Critical couplings of the finite-range well (1 − 2r)²/r, from Birman–Schwinger traces

In the continuum in three dimensions, H = −∇² − g v(r) (ħ = 1, mass ½), with v(r) = (1 − 2r)²/r for r < 1 and v = 0 beyond. Bound states with ℓ = 3 appear at couplings g₁ < g₂ < …. Bound the first two from the sums Tₙ = Σⱼ gⱼ⁻ⁿ, then repeat for ℓ = 4 and for ℓ = 5.

Bounds are rounded outwards (lower ones down, upper ones up). Percentages come from the printed numbers.

At zero energy the radial function is r³f, with f″ + 8f′/r = −g v f and f(0) = 1. It joins 1/r⁴ at r = 1 when the Jost function D(g) = f(1) + f′(1)/7 vanishes. In f = Σ(−g)ⁿfₙ, with f₀ = 1, the step from v fₙ to fₙ₊₁ turns r^p into r^(p+2)/((p + 2)(p + 9)). With D = Σ(−g)ⁿdₙ, so that dₙ₊₁ = ∫₀¹ r v fₙ dr/7:

v f₀ = 1/r − 4 + 4r
f₁ = r/8 − 2r²/9 + 2r³/15
d₁ = 1/7 − 2/7 + 4/21 = 1/21 ≈ 0.04761905
v f₁ = 1/8 − 13r/18 + 137r²/90 − 64r³/45 + 8r⁴/15
f₂ = r²/144 − 13r³/540 + 137r⁴/3960 − 16r⁵/675 + 4r⁶/585
d₂ = 1/112 − 13/378 + 137/2520 − 64/1575 + 4/315 = 73/75600 ≈ 0.0009656085
v f₂ = r/144 − 7r²/135 + 377r³/2376 − 1279r⁴/4950 + 46339r⁵/193050 − 1072r⁶/8775 + 16r⁷/585
f₃ = r³/4320 − 7r⁴/5940 + 377r⁵/142560 − 1279r⁶/386100 + 46339r⁷/18918900 − 134r⁸/131625 + r⁹/5265
d₃ = 239/20638800 ≈ 0.00001158013
d₄ ≈ 9.435604×10⁻⁸, d₅ ≈ 5.643656×10⁻¹⁰, d₆ ≈ 2.603997×10⁻¹²

Decimals are shown rounded, and later steps use unrounded values. D is the determinant Π(1 − g/gⱼ) of a positive kernel, so T₁ = d₁, T₂ = d₁T₁ − 2d₂, and so on by Newton's identities:

T₂ = 1/441 − 73/37800 = 89/264600 ≈ 0.0003363568
T₃ = 89/5556600 − 73/1587600 + 239/6879600 = 23/4815720 ≈ 4.776025×10⁻⁶
T₄ = 23/101130120 − 6497/20003760000 + 239/433414800 − 269909/715134420000 ≈ 7.665147×10⁻⁸
T₅ ≈ 1.262039×10⁻⁹, T₆ ≈ 2.090204×10⁻¹¹

Positivity means Tₙ^(−1/n) < g₁ < Tₙ₋₁/Tₙ. By Bonferroni's inequalities, the first zero of D cut off at order n is a lower bound for odd n and an upper one for even n. A validated node count gives 60.25883 < g₁ < 60.25884, and brackets give each printed bound's relative error, from the middle of that interval.

n | Tₙ^(−1/n) | Tₙ₋₁/Tₙ | zero at order n
1 | 21.0 (65%) | none | 21.0 (65%)
2 | 54.5 (9.6%) | 141.6 (135%) | none
3 | 59.38 (1.5%) | 70.5 (17%) | 35.8 (41%)
4 | 60.09 (0.28%) | 62.4 (3.6%) | none
5 | 60.226 (0.054%) | 60.74 (0.80%) | 49.8 (17%)
6 | 60.2515 (0.012%) | 60.38 (0.20%) | none

Four traces also define a 2×2 Ritz problem, (T₁ − gT₂)(T₃ − gT₄) = (T₂ − gT₃)², or g² − 687.6656g + 38459.16 = 0. Its roots G₁ ≈ 61.4114 and G₂ ≈ 626.25 give g₁ ≤ 61.5, 1.7 times closer than T₃/T₄, and g₂ ≤ 627. Taking G₂⁻⁴ ≈ 6.50×10⁻¹² out of T₄ raises that trace's bound from 60.0993 to g₁ ≥ 60.1006, which removes 0.81% of its error. Taking G₁⁻³ ≈ 4.3177×10⁻⁶ out of T₃ gives g₂ ≥ 129, which is 38% below the node count's g₂ ≈ 207.67.

For ℓ = 4, the divisor is (p + 2)(p + 11) and D = f(1) + f′(1)/9:
v f₀ = 1/r − 4 + 4r
f₁ = r/10 − 2r²/11 + r³/9
d₁ = 1/9 − 2/9 + 4/27 = 1/27 ≈ 0.03703704
v f₁ = 1/10 − 32r/55 + 613r²/495 − 116r³/99 + 4r⁴/9
f₂ = r²/220 − 8r³/495 + 613r⁴/25740 − 58r⁵/3465 + 2r⁶/405
d₂ = 1/180 − 32/1485 + 613/17820 − 116/4455 + 2/243 = 8/13365 ≈ 0.0005985784
v f₂ = r/220 − 17r²/495 + 61r³/572 − 7957r⁴/45045 + 13553r⁵/81081 − 2704r⁶/31185 + 8r⁷/405
f₃ = r³/7920 − 17r⁴/25740 + 61r⁵/40040 − 7957r⁶/4054050 + 13553r⁷/9081072 − 338r⁸/530145 + 4r⁹/32805
d₃ = 5353/919458540 ≈ 5.821905×10⁻⁶
d₄ ≈ 3.902315×10⁻⁸
T₂ = 1/729 − 16/13365 = 7/40095 ≈ 0.0001745854
T₃ = 7/1082565 − 8/360855 + 5353/306486180 = 4861/2758375620 ≈ 1.762269×10⁻⁶
T₄ ≈ 6.5269224×10⁻⁸ − 1.04503021×10⁻⁷ + 2.15626100×10⁻⁷ − 1.56092598×10⁻⁷ ≈ 2.029971×10⁻⁸
Then g² − 1013.082g + 79347.80 = 0, so 83.77 ≤ g₁ ≤ 85.6 and, from T₃, 182 ≤ g₂ ≤ 928.

For ℓ = 5, the divisor is (p + 2)(p + 13) and D = f(1) + f′(1)/11:
v f₀ = 1/r − 4 + 4r
f₁ = r/12 − 2r²/13 + 2r³/21
d₁ = 1/11 − 2/11 + 4/33 = 1/33 ≈ 0.03030303
v f₁ = 1/12 − 19r/39 + 95r²/91 − 272r³/273 + 8r⁴/21
f₂ = r²/312 − 19r³/1638 + 19r⁴/1092 − 17r⁵/1365 + 4r⁶/1071
d₂ = 1/264 − 19/1287 + 95/4004 − 272/15015 + 4/693 = 7/17160 ≈ 0.0004079254
v f₂ = r/312 − 20r²/819 + 251r³/3276 − 526r⁴/4095 + 8573r⁵/69615 − 644r⁶/9945 + 16r⁷/1071
f₃ = r³/13104 − r⁴/2457 + 251r⁵/262080 − 263r⁶/208845 + 8573r⁷/8771490 − 161r⁸/377910 + 4r⁹/48195
d₃ = 1291/385945560 ≈ 3.345031×10⁻⁶
d₄ ≈ 1.908708×10⁻⁸
T₂ = 1/1089 − 7/8580 = 29/283140 ≈ 0.0001024228
T₃ = 29/9343620 − 7/566280 + 1291/128648520 = 2017/2594411820 ≈ 7.774402×10⁻⁷
T₄ ≈ 2.3558793×10⁻⁸ − 4.1780875×10⁻⁸ + 1.01364587×10⁻⁷ − 7.6348318×10⁻⁸ ≈ 6.794187×10⁻⁹
Then g² − 1380.360g + 142875.7 = 0, so 110.14 ≤ g₁ ≤ 112.8 and, from T₃, 233 ≤ g₂ ≤ 1268.

In these two cases node counts give g₁ ≈ 83.975 and 110.43, and g₂ ≈ 327.41 and 402.97, so g₂/g₁ goes from 3.45 to 3.90 and 3.65. Bargmann's 1/T₁ now falls short of g₁ by 68% and 70%, and T₂^(−1/2) by 9.9% and 11%. Since 112.8 < 129, the first ℓ = 5 level binds before the second ℓ = 3 level.